Order of two Bloch levels at M in a tetragonal lattice with space group P4₂/ncm

A particle in the infinite continuum has H = −∇² + V, with

V = −C₁ − 0.5 C₂
C₁ = cos x cos y cos z
C₂ = cos 2x sin y sin 2z + sin x cos 2y sin 2z

The coordinates are the phases bᵢ·r of the cell's reciprocal basis, so ∇² = ∂x² + ∂y² + 0.75∂z², with energies in units of ħ²b₁²/2m. Reciprocal vectors G = (h, j, l) have integer entries, and |G|² = h² + j² + 0.75l².

At Bloch vector k = (1/2, 1/2, 0), sector A is even under (x, y, z) → (y, x, z), and odd under (−x + π, y, z + π). Sector B is even under (−x + π, y, z + π) and (y + π, −x, −z + π). Bound their lowest levels, E_A and E_B, and Δ = E_B − E_A.

Bounds are rounded outwards (lower ones down, upper ones up), and each term in a sum's upper bound is rounded up. Percentages, and bounds on Δ for this V, come from the printed numbers.

Term by term V ≥ −(1×1 + 0.5×2) = −2, and subdividing the cell proves V ≥ v = −1.03.

Sector A has symmetrized waves of kinetic energy 0.5, 1.25, 1.25, …, of which eight are needed.

function | kinetic energy t | mean square
f₁ = sin(x/2 + y/2) − cos(x/2 − y/2) | 0.5 | 1
f₂ = sin(x/2 + y/2) cos z + cos(x/2 − y/2) cos z | 1.25 | 1/2
f₃ = [cos(3x/2 + y/2) − sin(3x/2 − y/2) + cos(x/2 + 3y/2) + sin(x/2 − 3y/2)] cos z | 3.25 | 1
f₄ = sin(3x/2 + 3y/2) cos z − cos(3x/2 − 3y/2) cos z | 5.25 | 1/2
f₅ = [cos(3x/2 + y/2) + sin(3x/2 − y/2) + cos(x/2 + 3y/2) − sin(x/2 − 3y/2)] sin 2z | 5.5 | 1
f₆ = sin(3x/2 + 3y/2) sin 2z + cos(3x/2 − 3y/2) sin 2z | 7.5 | 1/2
f₇ = [sin(5x/2 + y/2) − cos(5x/2 − y/2) + sin(x/2 + 5y/2) − cos(x/2 − 5y/2)] sin 2z | 9.5 | 1
f₈ = [cos(5x/2 + 3y/2) − sin(5x/2 − 3y/2) + cos(3x/2 + 5y/2) + sin(3x/2 − 5y/2)] sin 2z | 11.5 | 1

C₁f₁ = −(1/4) f₂ − (1/4) f₃ + (1/4) f₄
C₂f₁ = (1/4) f₅ − (1/2) f₆ − (1/4) f₇ − (1/4) f₈
Vf₁ = 0.25 f₂ + 0.25 f₃ − 0.25 f₄ − 0.125 f₅ + 0.25 f₆ + 0.125 f₇ + 0.125 f₈

So f₁ has energy θ = 0.5, and squared couplings (after normalization) w₂ = 0.25²/2 = 0.03125, w₃ = 0.25² = 0.0625, w₄ = 0.25²/2 = 0.03125, w₅ = 0.125² = 0.015625, w₆ = 0.25²/2 = 0.03125, w₇ = 0.125² = 0.015625 and w₈ = 0.125² = 0.015625. Orthogonal to f₁, H ≥ t + v ≥ 1.25 − 1.03 = 0.22. By the Schur complement, any E below 0.22 with Σ w/(t + v − E) ≤ θ − E is a lower bound. At E = 0.12 the sum is 0.03125/0.1 + 0.0625/2.1 + 0.03125/4.1 + 0.015625/4.35 + 0.03125/6.35 + 0.015625/8.35 + 0.015625/10.35 ≤ 0.313 + 0.030 + 0.008 + 0.004 + 0.005 + 0.002 + 0.002 = 0.364, and θ − E = 0.38, so E_A ≥ 0.12. Temple's inequality gives nothing from f₁, since 0.22, the bound on the sector's second level, doesn't exceed θ. V averages 0 in f₂, so f₁ + u f₂ has energy (0.5 + 0.25 u + 0.625 u²)/(1 + 0.5 u²), and u = −0.32 gives E_A ≤ 0.47.

Sector B starts at t = 0.5, 1.25, 2.5, …, of which seven are needed.

function | t | mean square
g₁ = cos(x/2 + y/2) + sin(x/2 − y/2) | 0.5 | 1
g₂ = cos(x/2 + y/2) cos z − sin(x/2 − y/2) cos z | 1.25 | 1/2
g₃ = [sin(3x/2 + y/2) + cos(3x/2 − y/2) − sin(x/2 + 3y/2) + cos(x/2 − 3y/2)] cos z | 3.25 | 1
g₄ = cos(3x/2 + 3y/2) cos z + sin(3x/2 − 3y/2) cos z | 5.25 | 1/2
g₅ = [sin(3x/2 + y/2) − cos(3x/2 − y/2) + sin(x/2 + 3y/2) + cos(x/2 − 3y/2)] sin 2z | 5.5 | 1
g₆ = [cos(5x/2 + y/2) + sin(5x/2 − y/2) − cos(x/2 + 5y/2) − sin(x/2 − 5y/2)] sin 2z | 9.5 | 1
g₇ = [sin(5x/2 + 3y/2) + cos(5x/2 − 3y/2) + sin(3x/2 + 5y/2) − cos(3x/2 − 5y/2)] sin 2z | 11.5 | 1

C₁g₁ = (1/4) g₂ + (1/4) g₃ + (1/4) g₄
C₂g₁ = (1/4) g₅ − (1/4) g₆ + (1/4) g₇
Vg₁ = −0.25 g₂ − 0.25 g₃ − 0.25 g₄ − 0.125 g₅ + 0.125 g₆ − 0.125 g₇

Here θ = 0.5, and w₂ = 0.25²/2 = 0.03125, w₃ = 0.25² = 0.0625, w₄ = 0.25²/2 = 0.03125, w₅ = 0.125² = 0.015625, w₆ = 0.125² = 0.015625 and w₇ = 0.125² = 0.015625. E must stay below 1.25 − 1.03 = 0.22. At E = 0.12 the sum is 0.03125/0.1 + 0.0625/2.1 + 0.03125/4.1 + 0.015625/4.35 + 0.015625/8.35 + 0.015625/10.35 ≤ 0.313 + 0.030 + 0.008 + 0.004 + 0.002 + 0.002 = 0.359, and θ − E = 0.38, so E_B ≥ 0.12. Temple fails, as 0.22 ≤ θ. V averages 0 in g₂, so g₁ + u g₂ has energy (0.5 − 0.25 u + 0.625 u²)/(1 + 0.5 u²), and u = 0.32 gives E_B ≤ 0.47.

So far −0.35 ≤ Δ ≤ 0.35, which leaves the order open. Now let P project on a sector's n functions of least kinetic energy, listed above or not. Ritz's upper bound ignores the rest. Schur's lower bound keeps the couplings to them, but lowers V to −1.03 among them. Aronszajn's lowers W = V + 1.03 ≥ 0 to WP(PWP)⁻¹PW, and also bounds the second level, which Temple's inequality needs.

sector | n | Ritz (upper) | Schur | Aronszajn | Temple | (upper − best lower)/splitting | time
A | 1 | 0.50 | 0.12 | 0.15 | no bound | 9177% | 5 ms
A | 3 | 0.461 | 0.403 | 0.406 | 0.190 | 1442% | 5 ms
A | 8 | 0.437 | 0.415 | 0.415 | 0.293 | 577% | 6 ms
A | 18 | 0.4262 | 0.4177 | 0.4179 | 0.3472 | 218% | 11 ms
A | 41 | 0.418817 | 0.418771 | 0.418771 | 0.417902 | 1.2% | 17 ms
A | 96 | 0.41877515 | 0.41877424 | 0.41877424 | 0.41874338 | 0.024% | 33 ms
A | 217 | 0.41877428 | 0.41877427 | 0.41877427 | 0.41877425 | 0.00026% | 0.2 s
B | 1 | 0.50 | 0.12 | 0.15 | −3.35 | 9177% | 5 ms
B | 3 | 0.459 | 0.408 | 0.411 | 0.264 | 1259% | 5 ms
B | 7 | 0.436 | 0.419 | 0.420 | 0.331 | 420% | 4 ms
B | 16 | 0.4258 | 0.4222 | 0.4222 | 0.3851 | 94% | 7 ms
B | 36 | 0.422662 | 0.422583 | 0.422583 | 0.421231 | 2.1% | 11 ms
B | 81 | 0.42258837 | 0.42258810 | 0.42258810 | 0.42257839 | 0.0071% | 28 ms
B | 179 | 0.42258811 | 0.42258810 | 0.42258810 | 0.42258807 | 0.00026% | 0.1 s

Hence 0.00381382 ≤ Δ ≤ 0.00381384, and A is lower. Among all the levels at this k (uncertified), E_A is shared by bands 1 and 2 and E_B is shared by bands 3 and 4.

First-order perturbation theory gives Δ = 0, missing the splitting. Second order gives 0.5 − 0.03125/0.75 − 0.0625/2.75 − 0.03125/4.75 − 0.015625/5 − 0.03125/7 − 0.015625/9 − 0.015625/11 ≈ 0.418281 for A, which is provably too low, by about 13% of |Δ|. For B it gives 0.5 − 0.03125/0.75 − 0.0625/2.75 − 0.03125/4.75 − 0.015625/5 − 0.015625/9 − 0.015625/11 ≈ 0.422746, which is provably too high, by about 4.1% of |Δ|.

By Hellmann–Feynman, ⟨C⟩ is a level's slope in that term's amplitude. Every term has mean 0 in f₁ and g₁. The means in the converged states are uncertified, and the last column is proved.

term | mean in state A | in state B | Δ without the term
C₁ | 0.14 | 0.14 | [0.00449, 0.00450]
C₂ | 0.04 | 0.02 | [−0.000001, 0.000001]